Casimir bounds for spins 2 on a centred wheel with 9 spokes

All 10 sites have spin s = 2. H = Σ J Sᵢ·Sⱼ over 18 bonds:
J = 4 on 1–2, 1–9, 2–3, 3–4, 4–5, 5–6, 6–7, 7–8, 8–9
J = 1 on 1–10, 2–10, 3–10, 4–10, 5–10, 6–10, 7–10, 8–10, 9–10
Bound E₀, the lowest of its 9,765,625 energies, by splitting H into solvable pieces.

Bounds are rounded outwards (lower ones down, upper ones up). Gaps, the slack and its shares come from the printed numbers.

If H is a sum of pieces, E₀ is at least the sum of their lowest eigenvalues. S(A) sums the spins on the sites A, so S(A)² = Σ s(s+1) + 2Σ Sᵢ·Sⱼ. Two such spins of sizes a and b, coupled to c (written a ⊗ b → c), have S(A)·S(B) = [c(c+1) − a(a+1) − b(b+1)]/2. Images are under the 18 symmetries generated by (2 9)(3 8)(4 7)(5 6) and (1 2 3 4 5 6 7 8 9).

Minimizing each bond, E₀ ≥ −9×4×2×(2 + 1) − 9×2×(2 + 1) = −270. That would need S₁₀·S(1…9) = −9×6 = −54, below its minimum −38.

A star is a site with some of its neighbours. A linear program shares the couplings among stars:
  S₁·S(2,9,10) ≥ −2×(6 + 1) = −14 [9 images]
  S₁·S(2,9) ≥ −2×(4 + 1) = −10 [9 images]
Pairs in several pieces get their full J: 4×1 = 4 on 1–2 (and pairs equivalent by symmetry). So E₀ ≥ −9×14 − 9×10 = −216. No weights do better: ⟨Sᵢ·Sⱼ⟩ = −5 on 1–2, 1–9, 2–3, 3–4, 4–5, 5–6, 6–7, 7–8, 8–9; −4 on 1–10, 2–10, 3–10, 4–10, 5–10, 6–10, 7–10, 8–10, 9–10 obeys all such inequalities at this energy. But it makes S(1,2,10)² = 18 + 2×(−5 − 2×4) = −8, below its minimum 0.

Adding triangles:
  1.75 S₁·S(2,9) ≥ −1.75×2×(4 + 1) = −17.5 [9 images]
  0.25 S(1,2,10)² ≥ 0 [9 images]
Pairs in several pieces get their full J: 2×1.75 + 0.5 = 4 on 1–2; 2×0.5 = 1 on 1–10 (and pairs equivalent by symmetry). Subtract the squares' s(s+1) terms, 6.75×6 = 40.5. So E₀ ≥ −9×17.5 − 40.5 = −198. Bicliques such as S(1,3)·S(2,10) gain nothing.

S(A)², S(B)² and S(A)·S(B) commute, so mixed pieces are solvable too, bonded or not:
  −0.18 S₁·S(3…8,10) + 0.085 S(3…8,10)² is least at 2 ⊗ 2 → 4: −0.18×4 + 0.085×6 = −0.21 [9 images]
  −0.08 S(1,2,3)·S(5,6,7,8) + 0.025 S(1,2,3)² + 0.045 S(5,6,7,8)² is least at 6 ⊗ 5 → 11: −0.08×30 + 0.025×42 + 0.045×30 = 0 [9 images]
  0.04 S(1,2,3)·S(4,9,10) + 0.035 S(1,2,3)² + 0.01 S(4,9,10)² is least at 4 ⊗ 6 → 2: 0.04×(−28) + 0.035×20 + 0.01×42 = 0 [9 images]
  1.28 S₁·S(2,9) + 0.32 S(2,9)² is least at 2 ⊗ 4 → 2: 1.28×(−10) + 0.32×20 = −6.4 [9 images]
  −0.59 S₁·S(3,8) + 0.155 S(3,8)² is least at 2 ⊗ 3 → 5: −0.59×6 + 0.155×12 = −1.68 [9 images]
Pairs in several pieces get their full J: 2×1.28 + 5×0.17 + 3×0.09 + 2×0.07 + 2×0.05 + 2×0.04 = 4 on 1–2; 0.64 + 4×0.17 + 2×0.09 + 0.07 + 0.05 + 2×0.04 − 2×0.08 − 2×0.18 − 2×0.59 = 0 on 1–3; 3×0.17 + 0.09 + 2×0.04 − 4×0.08 − 2×0.18 = 0 on 1–4; 0.31 + 3×0.17 + 0.02 − 6×0.08 − 2×0.18 = 0 on 1–5; 6×0.17 + 3×0.04 + 2×0.02 − 0.18 = 1 on 1–10 (and pairs equivalent by symmetry). Subtract the squares' s(s+1) terms, 17.415×6 = 104.49. So E₀ ≥ −9×0.21 − 9×6.4 − 9×1.68 − 104.49 = −179.1.

Any state's mean energy bounds E₀ from above. A collinear state with 2, 3, 5, 7, 9 down frustrates 1–10, 2–3, 4–10, 6–10, 8–10 and gives −8×16 − 5×4 + 4×4 + 16 = −116. In a coupled state Sᵢ acts as gᵢS(A) (projection theorem), with g = 1 at first. Joining A to B adds the energy K times the product S(A)·S(B), where K = Σ J gᵢgⱼ over the bonds between them:
  Align S(1,8) to 4: g = 1/2.
  Align S(2,4) to 4: g = 1/2.
  Align S(7,10) to 4: g = 1/2, inner bonds 1×4 = 4.
  S(1,8) with S₉, 4 ⊗ 2 → 2: product (6 − 20 − 6)/2 = −10, K = 2×4×(1/2) = 4, energy −40; g scales by (20 − 10)/6 = 5/3 and −2/3.
  S(2,4) with S₃, 4 ⊗ 2 → 2: product (6 − 20 − 6)/2 = −10, K = 2×4×(1/2) = 4, energy −40; g scales by (20 − 10)/6 = 5/3 and −2/3.
  S(2,3,4) with S₆, 2 ⊗ 2 → 4: product (20 − 6 − 6)/2 = 4, K = 0, energy 0; g scales by 1/2 and 1/2.
  S(1,8,9) with S(7,10), 2 ⊗ 4 → 2: product (6 − 6 − 20)/2 = −10, K = 2×1×(1/2)×(5/6) + 4×(1/2)×(5/6) + 1×(−2/3)×(1/2) = 13/6, energy −65/3; g scales by (6 − 10)/6 = −2/3 and 5/3.
  S(1,7,8,9,10) with S₅, 2 ⊗ 2 → 4: product (20 − 6 − 6)/2 = 4, K = 1×(5/6) = 5/6, energy 10/3; g scales by 1/2 and 1/2.
  S(1,5,7,8,9,10) with S(2,3,4,6), 4 ⊗ 4 → 0: product (0 − 20 − 20)/2 = −20, K = 4×(−5/18)×(5/12) + 2×4×(5/12)×(1/2) + 4×(1/2)×(1/2) + 2×1×(5/12)×(5/12) + 1×(−1/3)×(5/12) + 1×(5/12)×(1/2) = 283/108, energy −1415/27.
So E₀ ≤ 4 − 2×40 − 65/3 + 10/3 − 1415/27 = −3962/27, with S = 0.

method | certified E₀ | relative gap to −166.86
18 bonds | ≥ −270.00 | 62%
+ 538 stars | ≥ −216.00 | 29%
+ 9 triangles | ≥ −198.00 | 19%
+ 9 bicliques | ≥ −198.00 | 19%
45 pieces as above | ≥ −179.10 | 7.3%
best mixed pieces found (0.1 s) | ≥ −178.94 | 7.2%
SDP, ⟨O†O⟩ ≥ 0 for O linear in the spins (5 moments, <0.1 s) | ≥ −204.72 | 23%
SDP, O quadratic (80 moments, <0.1 s) | ≥ −169.41 | 1.5%
collinear | ≤ −116.00 | 30%
coupled | ≤ −146.74 | 12%
matrix-product state (80 multiplets kept, S = 1, 4 s) | ≤ −166.86 | 0

Uncertified ⟨Sᵢ·Sⱼ⟩, averaged over images, in the matrix-product state (coupled state in brackets): −4.55 (−3.91) on 1–2, −0.33 (−0.67) on 1–10. The last split's slack, −166.86 + 179.1 = 12.24, divides among its pieces by how far their means in that state (from unrounded correlations) exceed their minima:
piece | mean | minimum | share with images
1.28 S₁·S(2,9) + 0.32 S(2,9)² | −6.003 | −6.4 | 29%
−0.59 S₁·S(3,8) + 0.155 S(3,8)² | −1.30 | −1.68 | 28%
−0.18 S₁·S(3…8,10) + 0.085 S(3…8,10)² | 0.15 | −0.21 | 26%
−0.08 S(1,2,3)·S(5,6,7,8) + 0.025 S(1,2,3)² + 0.045 S(5,6,7,8)² | 0.17 | 0 | 13%
0.04 S(1,2,3)·S(4,9,10) + 0.035 S(1,2,3)² + 0.01 S(4,9,10)² | 0.052 | 0 | 4%